A one-particle bond with moving nuclei: masses 24, 12 and 1 and charges 0.9, 0.9 and −1

In the 3D continuum (ħ = 1), three particles with masses 24, 12 and 1 and charges 0.9, 0.9 and −1 have
H = p₁²/48 + p₂²/24 + p₃²/2 + 0.81/r₁₂ − 0.9/r₁₃ − 0.9/r₂₃.
E is the bottom of the spectrum at zero total momentum.

Final and intermediate bounds are rounded outwards (lower ones down, upper ones up) unless uncertified, with their coefficients and those of P rounded in the safe direction. Gaps come from the printed bounds.

1. Trial states. Any state's mean energy bounds E from above. With R = r₁₂, take ψ² = Rⁿ exp(−r₁₃ − r₂₃ − (b − 1)R). Integrating out particle 3 leaves R the weight (3 + 3R + R²)Rⁿ⁺²e^(−bR), and a factor 1/r₁₃ replaces the bracket by 3 + 3R. Below, the integrals are in units of n!/bⁿ⁺¹. By parts, ψ = e^(−F) has ⟨pᵢ²⟩ = ⟨∇ᵢ²F⟩/2. With ⟨1/r₂₃⟩ = ⟨1/r₁₃⟩, that gives ⟨p₃²⟩ = ⟨1/r₁₃⟩ and ⟨p₁²⟩ = ⟨p₂²⟩ = ⟨2/r₁₃ + 2(b − 1)/R − n/R²⟩/4. The kinetic energy is T = (17/32)⟨1/r₁₃⟩ + (2(b − 1)⟨1/R⟩ − n⟨1/R²⟩)/64, and the net attraction is V = 1.8⟨1/r₁₃⟩ − 0.81⟨1/R⟩. The best dilation gives −V²/(4T). A scan up to n = 24 suggests the last of these:
n = 0, b = 1.15: the norm is 6/1.15² + 18/1.15³ + 24/1.15⁴ ≈ 30.0942, and ⟨1/r₁₃⟩ ≈ (6/1.15² + 18/1.15³)/30.0942 ≈ 0.54403 and ⟨1/R⟩ ≈ (3/1.15 + 6/1.15² + 6/1.15³)/30.0942 ≈ 0.36853.
So T ≤ 0.29075, V ≥ 0.68074 and E ≤ −0.68074²/(4·0.29075) ≤ −0.3984.
n = 2, b = 2: the norm is 36/2² + 180/2³ + 360/2⁴ = 54, and ⟨1/r₁₃⟩ ≈ (36/2² + 180/2³)/54 ≈ 7/12, ⟨1/R⟩ ≈ (9/2 + 36/2² + 60/2³)/54 ≈ 7/18 and ⟨1/R²⟩ ≈ (3 + 9/2 + 12/2²)/54 ≈ 7/36.
So T ≤ 0.31598, V ≥ 0.735 and E ≤ −0.735²/(4·0.31598) ≤ −0.4274.
n = 6, b = 3.4: the norm is 168/3.4² + 1512/3.4³ + 5040/3.4⁴ ≈ 90.71730, and ⟨1/r₁₃⟩ ≈ (168/3.4² + 1512/3.4³)/90.71730 ≈ 0.584257, ⟨1/R⟩ ≈ (21/3.4 + 168/3.4² + 504/3.4³)/90.71730 ≈ 0.369637 and ⟨1/R²⟩ ≈ (3 + 21/3.4 + 56/3.4²)/90.71730 ≈ 0.154554.
So T ≤ 0.32362, V ≥ 0.75225 and E ≤ −0.75225²/(4·0.32362) ≤ −0.4371.

2. Fixed nuclei, from below. Dropping p₁² and p₂² can only lower E (Brattsev and Epstein). With r₁ and r₂ for r₁₃ and r₂₃, in units of length 10/9, E is at least 0.81 times the least value of ε + 0.9/R, where ε is the lowest level of h = −∇²/2 − 1/r₁ − 1/r₂ with centres R apart. Put ξ = (r₁ + r₂)/R, η = (r₂ − r₁)/R, x = η² and ψ = (ξ + c)^σ·e^(−pξ)P(x), with σ = 2R/(2p) − 1. Then hψ/ψ + 2p²/R² = (GP/P − f)/(2r₁r₂), where y = 1/(ξ + c),
f = σ[2pc + σ + 1 − 2(p(c² − 1) + cσ)y + (σ − 1)(c² − 1)y²] and GP = (1 − x)(p²P − 2P′ − 4xP″) + 4xP′.
By Barta's inequality, P > 0 and GP ≥ P·max f prove that h is at least −2p²/R². P comes from the power series, and a polynomial is nonnegative on [0, 1] if its coefficients' running sums are.
R = 1.2, p = 0.997: σ = 2.4/1.994 − 1 ≈ 0.20361, and c = 0.92 gives f ≤ 0.6186 − 0.0139y + 0.0250y² ≤ 0.6186 for 0 < y ≤ 1/1.92. P = 1 + 0.187x has GP − 0.6186P = 0.001409 + 0.198192483x − 0.185879683x² ≥ 0. So R²ε ≥ −1.988018.
R = 2.6, p = 1.83: σ = 5.2/3.66 − 1 ≈ 0.42077, and c = 0.9 gives f ≤ 1.984 − 0.026y + 0.047y² ≤ 1.984 for 0 < y ≤ 1/1.9. P = 1 + 0.68x + 0.13x² has GP − 1.984P = 0.0049 + 0.099232x + 0.500185x² − 0.435357x³ ≥ 0. So R²ε ≥ −6.6978.
R = 6.7, p = 3.85: σ = 13.4/7.7 − 1 ≈ 0.74026, and c = 0.9 gives f ≤ 6.419 + 0.097y + 0.037y² ≤ 6.481 for 0 < y ≤ 1/1.9. P = 1 + 4.17x + 3.74x² + 1.47x³ + 0.33x⁴ has GP − 6.481P = 0.0015 + 0.101555x + 0.087385x² + 0.085855x³ + 4.72362x⁴ − 4.891425x⁵ ≥ 0. So R²ε ≥ −29.645.

3. Between those distances. R²ε is concave, since in units of R the operator R²h is linear in R. So it lies above its chords, and for U = ε + 0.9/R:
R ≤ 0.68: the united atom gives R²ε ≥ −2R², and U ≥ −0.677.
0.68 to 1.2: R²ε ≥ 0.465 − 2.045R, so U ≥ 0.465/R² − 1.145/R ≥ −0.705, with the minimum at R ≈ 0.812.
1.2 to 2.6: R²ε ≥ 2.049 − 3.365R, so U ≥ 2.049/R² − 2.465/R ≥ −0.742, with the minimum at R ≈ 1.66.
2.6 to 6.7: R²ε ≥ 7.854 − 5.597R, so U ≥ 7.854/R² − 4.697/R ≥ −0.703, with the minimum at R ≈ 3.34.
R ≥ 6.7: ε rises with R (Lieb and Simon), so U ≥ −29.645/6.7² ≥ −0.661.
So E ≥ −0.81·0.742 ≥ −0.6011.

Result: −0.6011 ≤ E ≤ −0.4371. The gap is 37.5% of the trial state's total binding, 0.4371. The continuum starts with the atom of particles 1 and 3, at −0.96·0.9²/2 = −0.3888. So the system is bound by at least 0.0483, against 0.0096 from n = 0. The exact fixed-nucleus curve, which guided each R and p, would give −0.531 as the lower bound (uncertified).

Second case. Three particles with masses 24, 12 and 1 and charges 1, 1 and −1 have
H = p₁²/48 + p₂²/24 + p₃²/2 + 1/r₁₂ − 1/r₁₃ − 1/r₂₃.

1. Trial states. The kinetic energy is T = (17/32)⟨1/r₁₃⟩ + (2(b − 1)⟨1/R⟩ − n⟨1/R²⟩)/64, and the net attraction is V = 2⟨1/r₁₃⟩ − ⟨1/R⟩. The best dilation gives −V²/(4T). A scan up to n = 24 suggests the last of these:
n = 0, b = 1.1: the norm is 6/1.1² + 18/1.1³ + 24/1.1⁴ ≈ 34.87467, and ⟨1/r₁₃⟩ ≈ (6/1.1² + 18/1.1³)/34.87467 ≈ 0.529965 and ⟨1/R⟩ ≈ (3/1.1 + 6/1.1² + 6/1.1³)/34.87467 ≈ 0.349647.
So T ≤ 0.28264, V ≥ 0.71028 and E ≤ −0.71028²/(4·0.28264) ≤ −0.4462.
n = 2, b = 1.8: the norm is 36/1.8² + 180/1.8³ + 360/1.8⁴ ≈ 76.26886, and ⟨1/r₁₃⟩ ≈ (36/1.8² + 180/1.8³)/76.26886 ≈ 0.550360, ⟨1/R⟩ ≈ (9/1.8 + 36/1.8² + 60/1.8³)/76.26886 ≈ 0.346133 and ⟨1/R²⟩ ≈ (3 + 9/1.8 + 12/1.8²)/76.26886 ≈ 0.153453.
So T ≤ 0.29624, V ≥ 0.75458 and E ≤ −0.75458²/(4·0.29624) ≤ −0.4805.
n = 7, b = 3.6: the norm is 216/3.6² + 2160/3.6³ + 7920/3.6⁴ ≈ 110.117, and ⟨1/r₁₃⟩ ≈ (216/3.6² + 2160/3.6³)/110.117 ≈ 0.57178, ⟨1/R⟩ ≈ (24/3.6 + 216/3.6² + 720/3.6³)/110.117 ≈ 0.35204 and ⟨1/R²⟩ ≈ (3 + 24/3.6 + 72/3.6²)/110.117 ≈ 0.13824.
So T ≤ 0.31725, V ≥ 0.79152 and E ≤ −0.79152²/(4·0.31725) ≤ −0.4936.

2. Fixed nuclei, from below. With r₁ and r₂ for r₁₃ and r₂₃, E is at least the least value of ε + 1/R, where ε is the lowest level of h = −∇²/2 − 1/r₁ − 1/r₂ with centres R apart.
R = 1.5, p = 1.19: σ = 3/2.38 − 1 ≈ 0.26050, and c = 0.9 gives f ≤ 0.887 − 0.004y + 0.037y² ≤ 0.896 for 0 < y ≤ 1/1.9. P = 1 + 0.26x + 0.02x² has GP − 0.896P = 0.0001 + 0.039126x + 0.042216x² − 0.028322x³ ≥ 0. So R²ε ≥ −2.8322.
R = 3.5, p = 2.3: σ = 7/4.6 − 1 ≈ 0.52174, and c = 0.9 gives f ≤ 2.954 − 0.033y + 0.048y² ≤ 2.954 for 0 < y ≤ 1/1.9. P = 1 + 1.16x + 0.36x² has GP − 2.954P = 0.016 + 0.05976x + 1.90456x² − 1.9044x³ ≥ 0. So R²ε ≥ −10.58.
R = 8.6, p = 4.79: σ = 17.2/9.58 − 1 ≈ 0.79541, and c = 0.9 gives f ≤ 8.287 + 0.309y + 0.031y² ≤ 8.459 for 0 < y ≤ 1/1.9. P = 1 + 7.242x + 10.45x² + 6.473x³ + 2.248x⁴ + 0.51x⁵ has GP − 8.459P = 0.0011 + 0.0089942x + 0.0181228x² − 0.0257927x³ + 0.0013455x⁴ + 11.9090642x⁵ − 11.701491x⁶ ≥ 0. So R²ε ≥ −45.8882.

3. Between those distances. R²ε is concave, since in units of R the operator R²h is linear in R. So it lies above its chords, and for U = ε + 1/R:
R ≤ 0.73: the united atom gives R²ε ≥ −2R², and U ≥ −0.631.
0.73 to 1.5: R²ε ≥ 0.609 − 2.295R, so U ≥ 0.609/R² − 1.295/R ≥ −0.689, with the minimum at R ≈ 0.941.
1.5 to 3.5: R²ε ≥ 2.978 − 3.874R, so U ≥ 2.978/R² − 2.874/R ≥ −0.694, with the minimum at R ≈ 2.07.
3.5 to 8.6: R²ε ≥ 13.654 − 6.924R, so U ≥ 13.654/R² − 5.924/R ≥ −0.643, with the minimum at R ≈ 4.61.
R ≥ 8.6: ε rises with R (Lieb and Simon), so U ≥ −45.8882/8.6² ≥ −0.621.
So E ≥ −0.694.

Result: −0.694 ≤ E ≤ −0.4936. The gap is 40.6% of the trial state's total binding, 0.4936. The continuum starts with the atom of particles 1 and 3, at −0.96·1²/2 = −0.48. So the system is bound by at least 0.0136, which the state with n = 0 fails to prove. The exact fixed-nucleus curve would give −0.603 as the lower bound (uncertified).